Barta's bound for the XY model on an 11-site fragment of the honeycomb lattice

For 11 spins 1/2, H = Σ (SᵢˣSⱼˣ + SᵢʸSⱼʸ) over 10 bonds: 1–2, 1–3, 2–4, 4–5, 4–6, 6–8, 7–10, 8–9, 8–11, 10–11. Bound the lowest energy E with total Sᶻ = 1/2, and the step from E to the lowest energy with Sᶻ = 3/2.

Bounds are rounded outwards (lower ones down, upper ones up) unless marked “about”, and the stars' minima are rounded down. Errors and the step's range come from the printed bounds.

Rotating the sublattice {1,4,8,10} by π about z (Marshall) makes every exchange element −1/2, so E ≥ min Hψ/ψ for any ψ > 0 on the 462 configurations with 5 spins down. If a counts antiparallel bonds, ψ = 1 has Hψ/ψ = −0.5a. As a is at most 9 and averages 10×2×5×6/(11×10) = 60/11, −4.5 ≤ E ≤ −2.727.

Take ψ = tᵃ with t = 1.19. Exchanging an antiparallel bond's spins adds −½t^(the change in a) to the diagonal energy. The worst configuration at each a:
a | configurations | down spins of the worst | Hψ/ψ
9 | 8 | {2,3,4,8,10} | −½(2 + 3t⁻¹ + 2t⁻² + 2t⁻³) ≥ −3.561
8 | 34 | {1,5,6,8,10} | −½(t + 3 + 3t⁻¹ + t⁻²) ≥ −3.709
7 | 76 | {1,5,6,7,8} | −½(3t + 3 + t⁻¹) ≥ −3.706
6 | 105 | {1,2,5,8,11} | −½(t² + 3t + 2) ≥ −3.494
5 | 114 | {1,3,6,7,8} | −½(t³ + t² + 2t + 1) ≥ −3.241
4 | 80 | {1,2,8,9,11} | −½(2t³ + t² + t) ≥ −2.989
3 | 36 | {1,3,6,8,9} | −½(2t³ + t²) ≥ −2.394
2 | 7 | {4,5,6,8,9} | −½(2t³) ≥ −1.686
1 | 2 | {1…5} | −½(t³) ≥ −0.843
So E ≥ −3.709. Raising t worsens the row a = 7, and lowering it a = 8. Numerically, those values of a hold 32% and 24% of the true state's weight.

For comparison, a star of d bonds with Sᶻ = m has its lowest level at −Δ/4 − ½√((d+1)²/4 + (Δ² − 1)m²) if |m| ≤ (d − 1)/2, where Δ = 0 is the zz coupling. Its polarized states, at Δd/4, lie higher. H is the sum of the stars of 2 and 3 bonds around {1,4,8,10}, with the minima −½√(1.5² − 1×0.5²) and −4/4, so E ≥ −2×0.708 − 2×1 = −3.416.

The eigenvector certifies −3.19931 ≤ E ≤ −3.19930. Barta's and Rayleigh's bounds, each optimized, with parameters counted after symmetry and errors relative to that upper end:
  tᵃ (1 parameter): −3.707 (16%) and −3.071 (4.0%)
  a factor per bond and site (10 parameters): −3.431 (7.2%) and −3.128 (2.2%)
  + pairs at distance 2 (16 parameters): −3.312 (3.5%) and −3.185 (0.45%)
  + all pairs (29 parameters): −3.227 (0.87%) and −3.1978 (0.047%)
Rayleigh's best t is about 1.334, and at its unrounded value Barta's bound is about −3.9.

With 4 spins down, such functions give [−3.091, −3.05719]. So by them alone the step lies between −3.091 + 3.1978 = 0.1068 and −3.05719 + 3.227 = 0.16981. That sector's eigenvector certifies [−3.05812, −3.05811], and the two eigenvectors narrow the difference to [0.14118, 0.1412].